Blume–Emery–Griffiths model on the triangles-in-kagome lattice, with J₁, J₁′, J₂, K₁ and D

The infinite triangles-in-kagome lattice has sites (2,0), (0,2), (2,2) of type A and (−1,−1), (2,−1), (1,1), (2,1), (−1,2), (1,2) of type B, repeated with periods (4,0) and (0,4), with metric R² = x² + xy + y². Each site has a spin S = 0 or ±1, and H = Σ J SᵢSⱼ + Σ K Sᵢ²Sⱼ² + Σ D Sᵢ², counting each pair once, with couplings labelled by symmetry class.

class | R² | example | pairs per site
1 | 1 | (2,0) to (1,1), A–B | 4/3
1′ | 1 | (1,1) to (2,1), B–B | 2/3
2 | 3 | (2,0) to (1,2), A–B | 2/3

Bound the ground-state energy per site, E₀, for (J₁, J₁′, J₂, K₁, D) = (10, 10, 3, 7, 2), (6, 3, −3, 2, −1) and (−5, 2, 1, −3, −1).

With spatial averages Q = ⟨S²⟩, C = ⟨SᵢSⱼ⟩ and X = ⟨Sᵢ²Sⱼ²⟩, the energy per site is E = (4/3)J₁C₁ + (2/3)J₁′C₁′ + (2/3)J₂C₂ + (4/3)K₁X₁ + (1/3)DQ_A + (2/3)DQ_B. An inequality that holds in every state of a small cluster can be averaged over all the cluster's symmetry images. That makes it a linear constraint on these moments in any configuration, periodic or not. Below, a, b, c, … are the values on a cluster's sites, in order, and brackets give the classes of their pairs. Each step adds a constraint that the last optimum violates, and minimizes E again. The steps were picked from a wider search, with the final certificate known.

For (10, 10, 3, 7, 2), E = (2/3)Q_A + (4/3)Q_B + (40/3)C₁ + (20/3)C₁′ + 2C₂ + (28/3)X₁. Term by term, E ≥ −22 at the moments (Q_A, Q_B, C₁, C₁′, C₂, X₁) = (0, 0, −1, −1, −1, 0).
On the pair a (2,0), b (1,1) [types AB; in class 1], ab + a²b² ≥ 0 in all 3² states, so L₁ = C₁ + X₁ ≥ 0. It was −1 at the last optimum; now linear programming gives E ≥ −38/3 at (0, 0, −1, −1, −1, 1).
On the sites of L₁, b² − a²b² ≥ 0 in all 3² states, so L₂ = Q_B − X₁ ≥ 0. It was −1; now E ≥ −34/3 at (0, 1, −1, −1, −1, 1).
On the sites of L₁, a² − a²b² ≥ 0 in all 3² states, so L₃ = Q_A − X₁ ≥ 0. It was −1; now E ≥ −32/3 at (1, 1, −1, −1, −1, 1).
On the rhombus a (2,0), b (1,1), c (2,1), d (1,2) [types ABBB; ab, ac in class 1; bc, bd, cd in 1′; ad in 2], a² + b² + c² + 2ab + 2ac + ad + 2bc + bd + cd ≥ 0 in all 3⁴ states, so L₄ = Q_A + 2Q_B + 4C₁ + 4C₁′ + C₂ ≥ 0. It was −6; now E ≥ −10/3 at (1, 1, 0, −1/2, −1, 0).
On the sites of L₄, −a² + ab + ac + ad + 2bc + 2bd + 2cd + a²b² + a²c² ≥ −2 in all 3⁴ states, so L₅ = 2 − Q_A + 2C₁ + 6C₁′ + C₂ + 2X₁ ≥ 0. It was −3; now E ≥ −44/21 at (1/7, 1, −1/7, −1/7, −1, 1/7).
On the sites of L₄, a² + 3ab + 3ac + 3ad + 2bc + 2bd + 2cd + a²b² + a²c² ≥ −2 in all 3⁴ states, so L₆ = 2 + Q_A + 6C₁ + 6C₁′ + 3C₂ + 2X₁ ≥ 0. It was −16/7; now E ≥ −4/3 at (0, 2/3, 0, −1/3, 0, 0).
The certificate is E + 4/3 = 8L₁ + (2/3)L₄ + (1/3)L₅ + (1/3)L₆, in which no term is negative. From above, a search of periodic cells suggests S = 0 where 2x + y ≡ 2 mod 4; S = +1 for 0; otherwise S = −1 (9-site cell). Per cell SᵢSⱼ sums to −4 over 12, −2 over 6 and 2 over 6 pairs, and the moments are (1/3, 1, −1/3, −1/3, 1/3, 1/3), so E₀ = −4/3.
Relative to the ordering energy (a uniformly random configuration’s energy minus this one’s), 148/27 + 4/3 = 184/27, the gap went 303%, 166%, 147%, 137%, 29%, 11%, 0, and dropping one constraint reopens it to 117% (L₁), 13% (L₄), 20% (L₅) or 11% (L₆).

For (6, 3, −3, 2, −1), E = −(1/3)Q_A − (2/3)Q_B + 8C₁ + 2C₁′ − 2C₂ + (8/3)X₁. With L₁ to L₆, E ≥ −25/3 at (1, 1, −1, 0, 1, 1).
On (2,0), (1,1), (2,1) [types ABB; ab, ac in 1; bc in 1′], 2a² + b² + c² + 2ab + 2ac + 2bc − a²b² − a²c² ≥ 0 in all 3³ states, so L₇ = Q_A + Q_B + 2C₁ + C₁′ − X₁ ≥ 0. It was −1; now E ≥ −179/27 at (1, 1, −5/9, −1/3, 1, 5/9).
On the sites of L₁, −a² − b² + a²b² ≥ −1 in all 3² states, so L₈ = 1 − Q_A − Q_B + X₁ ≥ 0. It was −4/9; now E ≥ −19/3 at (1, 1, −1, 1, 1, 1).
On (2,0), (1,1), (1,2) [types ABB; ab in 1; bc in 1′; ac in 2], a² + c² + ab − 2ac − bc ≥ 0 in all 3³ states, so L₉ = Q_A + Q_B + C₁ − C₁′ − 2C₂ ≥ 0. It was −2; now E ≥ −137/30 at (3/10, 1, −3/10, −2/5, 7/10, 3/10).
On (2,0), (1,2) [types AB; in class 2], a² − ab ≥ 0 in all 3² states, so L₁₀ = Q_A − C₂ ≥ 0. It was −2/5; now E ≥ −9/2 at (1/2, 1, −1/2, 0, 1/2, 1/2).
On the sites of L₄, 2a² + 2ab + 2ac − 2ad + bc − bd − cd ≥ −1 in all 3⁴ states, so L₁₁ = 1 + 2Q_A + 4C₁ − C₁′ − 2C₂ ≥ 0. It was −1; now E ≥ −40/9 at (2/3, 2/3, −1/3, −1/3, 2/3, 1/3).
The certificate is E + 40/9 = (13/18)L₁ + (2/9)L₄ + (20/9)L₇ + (25/6)L₈ + (5/6)L₉ + (5/18)L₁₁. Take S = −1 at (2,1), (0,2), (2,3); S = +1 at (1,1), (2,2), (3,3); otherwise S = 0, with periods (4,0), (0,4) (9-site cell). Per cell SᵢSⱼ sums to −4 over 12, −2 over 6 and 4 over 6 pairs, which matches the optimum, so E₀ = −40/9.
Relative to the ordering energy, 14/27 + 40/9 = 134/27, the gap went 78%, 44%, 38%, 2.5%, 1.1%, 0, and dropping one constraint reopens it to 5.8% (L₁), 6.9% (L₇), 21% (L₈), 11% (L₉) or 1.1% (L₁₁). Dropping just L₄ costs nothing. For general couplings the multipliers are (16J₁ − 16J₁′ + 14J₂ + 8K₁ + 9D)/18 on L₁, (4J₁′ + 4K₁ − 4J₁ − 2J₂)/9 on L₄, (14J₁ − 8J₁′ + 4J₂ − 14K₁)/9 on L₇, (4J₁ − 2J₂ − 4K₁ − 3D)/6 on L₈, (D − 2J₂)/6 on L₉ and (4J₁′ + 4K₁ − 4J₁ − 2J₂ − 3D)/18 on L₁₁. Varying J₁′ alone, the proof holds for 5/2 ≤ J₁′ ≤ 61/16.

For (−5, 2, 1, −3, −1), E = −(1/3)Q_A − (2/3)Q_B − (20/3)C₁ + (4/3)C₁′ + (2/3)C₂ − 4X₁. With L₁ to L₁₁, E ≥ −119/9 at (1, 1, 1, −2/3, −1, 1).
On the sites of L₇, 2a² + b² + c² − 2ab − 2ac + 2bc − a²b² − a²c² ≥ 0 in all 3³ states, so L₁₂ = Q_A + Q_B − 2C₁ + C₁′ − X₁ ≥ 0. It was −5/3; now E ≥ −11 at (1, 1, 1, 1, −1, 1).
On the sites of L₉, a² + b² − ab + ac − bc − a²b² ≥ 0 in all 3³ states, so L₁₃ = Q_A + Q_B − C₁ − C₁′ + C₂ − X₁ ≥ 0. It was −2; now E ≥ −29/3 at (1, 1, 1, 1, 1, 1).
The certificate is E + 29/3 = 2L₁₂ + (2/3)L₁₃ + 3(1 − Q_A) + (10/3)(1 − Q_B) + 2(1 − C₁) + (4/3)(1 − X₁). Take S = −1 everywhere. Per cell SᵢSⱼ sums to 12 over 12, 6 over 6 and 6 over 6 pairs, which matches the optimum, so E₀ = −29/3.
Relative to the ordering energy, −22/9 + 29/3 = 65/9, the gap went 49%, 18%, 0, and dropping one constraint reopens it to 47% (L₁₂) or 18% (L₁₃). For general couplings the multipliers are (2J₁′ + 2J₂)/3 on L₁₂, 2J₂/3 on L₁₃, (2J₁′ + 4J₂ − D)/3 on (1 − Q_A), (2J₁′ + 4J₂ − 2D)/3 on (1 − Q_B), (−4J₁ − 4J₁′ − 6J₂)/3 on (1 − C₁) and (−2J₁′ − 4J₂ − 4K₁)/3 on (1 − X₁). Varying J₂ alone, the proof holds for 0 ≤ J₂ ≤ 2. Above 2 the structure is beaten by S = −1 where x + y ≡ 2 mod 4; otherwise S = +1 (9-site cell), with moments (1, 1, 1/3, −1/3, −1, 1).

The searches whose results were kept took 0.3 s.